Two-electron density-matrix bounds for singlet BeZn at 3.4 Å, (4e, 8o)

The bond is stretched from 2.81 to 3.4 Å. H is the Coulomb Hamiltonian of 4 electrons in the 8 natural orbitals of a ¹A₁ CASSCF/cc-pVDZ solution, with 15 inner orbitals (8 a₁, 1 a₂, 3 b₁, 3 b₂) kept full. This finite model is defined by its integrals in double precision, and its lower bounds say nothing about the continuum.

Orbitals (C2v labels; main atomic weights):
1 (a₁): Zn 4sσ
2 (a₁): Be 2sσ
3 (a₁): σ; Be 2p 75%, Zn 4p 23%
4 (b₁), 5 (b₂): Be 2pπ
6 (b₁), 7 (b₂): Zn 4pπ
8 (a₁): σ*; Zn 4p 70%, Be 2p 24%

The determinant Φ with occupations |22000000⟩ lies at −1792.4146 hartree. E is H's lowest singlet eigenvalue, in millihartree (mEh) from there, and −E will be called the correlation energy. How closely does each positivity condition bound E, and what does it forbid?

Energy bounds are rounded outwards (lower ones down, upper ones up). The gaps and percentages that follow come from the printed numbers, and are rounded down where marked ≥.

⟨H⟩ is linear in the one- and two-electron density matrices (the moments), so its minimum under conditions that every state obeys is a lower bound, here certified in interval arithmetic. The minimizing moments are called the optimum. With annihilators a, occupations n = a†a and their total N, ⟨B†B⟩ ≥ 0 for any linear combination B of monomials aa (D), a†a† (Q) or a†a (G). For aaa (T1) or a†aa (T2), the three-electron terms cancel in ⟨B†B + BB†⟩ ≥ 0. The moments are spin-invariant, and obey the sum rules ⟨X(N − 4)⟩ = ⟨XS_z⟩ = 0 for X = 1 or a†a. So the 4 electrons form 3 singlet and 3 triplet pairs, and the 12 holes 21 and 45. The 352 distinct moments fill blocks of these sizes.
operators | A₁ | A₂ | B₁ | B₂
D, Q, spin 0 | 16 | 4 | 8 | 8
D, Q, spin 1 | 8 | 4 | 8 | 8
G, spin 0 | 24 | 8 | 16 | 16
G, spin 1 | 24 | 8 | 16 | 16
T1, spin 1/2 | 52 | 32 | 42 | 42
T1, spin 3/2 | 12 | 16 | 14 | 14
T2, spin 1/2 | 160 | 96 | 128 | 128
T2, spin 3/2 | 64 | 48 | 56 | 56

H couples Φ by V = 71 mEh to a function with occupations |20020000⟩ that lies Δ = 303 above it, so those two alone reach about Δ/2 − √(V² + Δ²/4) = −16. Full CI (104 ¹A₁ functions) gives a state Ψ with the leading weights |22000000⟩ 0.848, |20020000⟩ 0.028, |20002000⟩ 0.028, |20200000⟩ 0.023, |02000200⟩ 0.014, |02000020⟩ 0.014 and occupations 1.882, 1.802, 0.071, 0.067, 0.067, 0.041, 0.041, 0.030. Ψ proves E ≤ −75.4778 and is numerically exact, so a lower bound's gap to that is its own slack. Among cheaper upper bounds, CISD (35 functions) gives −70.5 and CISDT (71 functions) gives −70.6.

In the ladder, Pauli caps each spin orbital at one electron. An eigenvalue is the least value of a condition's mean square over B with coefficients of norm 1, and the last column has those below −10⁻⁵ of the next two conditions, at each optimum.
conditions | E ≥ | gap | gap over −E | seconds | eigenvalues
D | −393 | 317.5222 | 421% | 0.05 | Q −0.97, G −2.0
D+Pauli | −393 | 317.5222 | 421% | 0.06 | Q −0.97, G −2.0
DQ | −140.2 | 64.7222 | 86% | 0.08 | G −0.46, T1 −0.17
DG | −77.109 | 1.6312 | 2.2% | 0.1 | Q −0.0051, T1 −0.0079
DQG | −77.097 | 1.6192 | 2.1% | 0.1 | T1 −0.0051, T2 −0.011
DQG+T1 | −77.010 | 1.5322 | 2.0% | 0.3 | T2 −0.0082
DQG+T2 | −75.5161 | 0.0383 | 0.051% | 1.6 | –
DQG+T1+T2 | −75.5161 | 0.0383 | 0.051% | 1.9 | –

The D+Pauli optimum violates Q, for example on orbital 1 [Zn 4sσ]. For B = a†₁↑a†₁↓, B†B = (1−n₁↑)(1−n₁↓) = 1 − n₁↑ − n₁↓ + n₁↑n₁↓ has the mean 0.051 in Ψ, but −0.664 in that optimum. In all, Q closes 80% of the D+Pauli gap. Imposing this inequality alone gives E ≥ −330, or 25% of the gain from Q.

The DQ optimum violates G, for example on orbitals 1 [Zn 4sσ] and 2 [Be 2sσ]. For B = a†₁↑a₂↓, B†B = (1−n₁↑)n₂↓ = n₂↓ − n₁↑n₂↓ has the mean 0.046 in Ψ, but −0.105 in that optimum. In all, G closes 97% of the DQ gap. Imposing this inequality alone gives E ≥ −138.0, or 3.5% of the gain from G. All of G on these 2 orbitals gives E ≥ −133.3, or 11% of that gain.

Q closes 0.7% of the DG gap. Its eigenvalue −0.0051 at that optimum belongs to B = 0.88 a†₁↑a†₁↓ + 0.34 a†₂↑a†₂↓ + 0.16 a†₂↑a†₃↓ − 0.16 a†₂↓a†₃↑ + 0.11 a†₃↑a†₃↓ + …

T1 closes 5.4% of the DQG gap. Its eigenvalue −0.0051 at that optimum belongs to B = 0.52 a₃↑a₁↓a₁↑ − 0.47 a₈↑a₁↓a₁↑ + 0.42 a₃↑a₂↓a₁↑ − 0.36 a₃↑a₂↓a₂↑ − 0.22 a₃↑a₂↑a₁↓ + …

The DQG optimum violates T2, for example on orbitals 1 [Zn 4sσ], 2 [Be 2sσ] and 3 [σ]. Take B₁ = a†₁↓a₃↑a₂↑, B₂ = a†₂↓a₂↑a₁↑ and B₃ = a†₃↓a₃↑a₁↑ (braces are anticommutators).
rounded mean of | Ψ | DQG
{B₁†, B₁} = (1−n₁↓)n₂↑n₃↑ + n₁↓(1−n₂↑)(1−n₃↑) = n₁↓ − n₁↓n₂↑ − n₁↓n₃↑ + n₂↑n₃↑ | 0.0671 | 0.0601
{B₂†, B₂} = n₁↑n₂↑(1−n₂↓) + (1−n₁↑)(1−n₂↑)n₂↓ | 0.0014 | 0.0022
{B₃†, B₃} = n₁↑n₃↑(1−n₃↓) + (1−n₁↑)(1−n₃↑)n₃↓ | 0.0059 | 0.0020
{B₁†, B₂} = −[n₂↑ + (1−n₂↑)]a†₂↓a†₃↑a₁↓a₁↑ = −a†₂↓a†₃↑a₁↓a₁↑ | −0.0014 | −0.0100
{B₁†, B₃} = −[n₃↑ + (1−n₃↑)]a†₂↑a†₃↓a₁↓a₁↑ = −a†₂↑a†₃↓a₁↓a₁↑ | 0.0014 | 0.0100
{B₂†, B₃} = [n₁↑ + (1−n₁↑)]a†₂↑a†₃↓a₃↑a₂↓ = a†₂↑a†₃↓a₃↑a₂↓ | 0.0007 | 0.0016
For B = B₁ + 2B₂ − 2B₃, the last column gives ⟨B†B + BB†⟩ = 0.0601 + 4×0.0022 + 4×0.0020 − 4×0.0100 − 4×0.0100 − 8×0.0016 = −0.0159, against 0.0795 in Ψ. In all, T2 closes 98% of the DQG gap. Imposing this 3×3 block alone gives E ≥ −77.076, or 1.3% of the gain from T2. All of T2 on these 3 orbitals gives E ≥ −77.005, or 5.8% of that gain.

The DQG+T1 optimum violates T2, for example on orbitals 1 [Zn 4sσ], 2 [Be 2sσ], 3 [σ] and 8 [σ*]. Take B₁ = a†₂↓a₃↑a₁↑ and B₂ = a†₃↓a₈↑a₃↑.
rounded mean of | Ψ | DQG+T1
{B₁†, B₁} = n₁↑(1−n₂↓)n₃↑ + (1−n₁↑)n₂↓(1−n₃↑) = n₂↓ − n₁↑n₂↓ + n₁↑n₃↑ − n₂↓n₃↑ | 0.0647 | 0.0510
{B₂†, B₂} = n₃↑(1−n₃↓)n₈↑ + (1−n₃↑)n₃↓(1−n₈↑) | 0.0012 | −0.0004
{B₁†, B₂} = −[n₃↑ + (1−n₃↑)]a†₁↑a†₃↓a₈↑a₂↓ = −a†₁↑a†₃↓a₈↑a₂↓ | 0.0052 | 0.0071
The last column's −0.0004 for B₂ is already impossible, and the cross term makes it worse. For B = B₁ − 5B₂, ⟨B†B + BB†⟩ = 0.0510 − 25×0.0004 − 10×0.0071 = −0.0300, against 0.0427 in Ψ. In all, T2 closes 98% of the DQG+T1 gap. Imposing this 2×2 block alone gives E ≥ −76.970, or 2.7% of the gain from T2. All of T2 on these 4 orbitals gives E ≥ −76.228, or 52% of that gain.

The optima's moments, here and above, are uncertified. In this selection, n with no arrow counts both spins, and S is an orbital's spin.
rounded mean of | Ψ | DQG+T1+T2 | DQG+T1 | DQG | DQ
n₁ | 1.882 | 1.882 | 1.877 | 1.878 | 1.424
n₂ | 1.802 | 1.802 | 1.798 | 1.797 | 1.374
n₃ | 0.071 | 0.071 | 0.074 | 0.075 | 0.225
n₄, n₅ | 0.067 | 0.067 | 0.067 | 0.067 | 0.210
n₆, n₇ | 0.041 | 0.041 | 0.042 | 0.041 | 0.205
n₈ | 0.030 | 0.030 | 0.033 | 0.033 | 0.147
a†₄↑a†₄↓a₂↓a₂↑ | −0.164 | −0.164 | −0.163 | −0.164 | −0.053
a†₃↑a†₃↓a₂↓a₂↑ | −0.147 | −0.147 | −0.156 | −0.156 | −0.039
a†₆↑a†₆↓a₁↓a₁↑ | −0.123 | −0.123 | −0.123 | −0.122 | −0.049
S₃·S₈ | −0.010 | −0.010 | −0.008 | −0.007 | 0.025
S₁·S₂ | −0.009 | −0.009 | −0.006 | −0.005 | −0.192

So −75.5161 ≤ E ≤ −75.4778. CISD provably holds at least 70.5/77.097 ≥ 91.4% of the correlation energy by DQG, and 70.5/75.5161 ≥ 93.3% by DQG+T1+T2.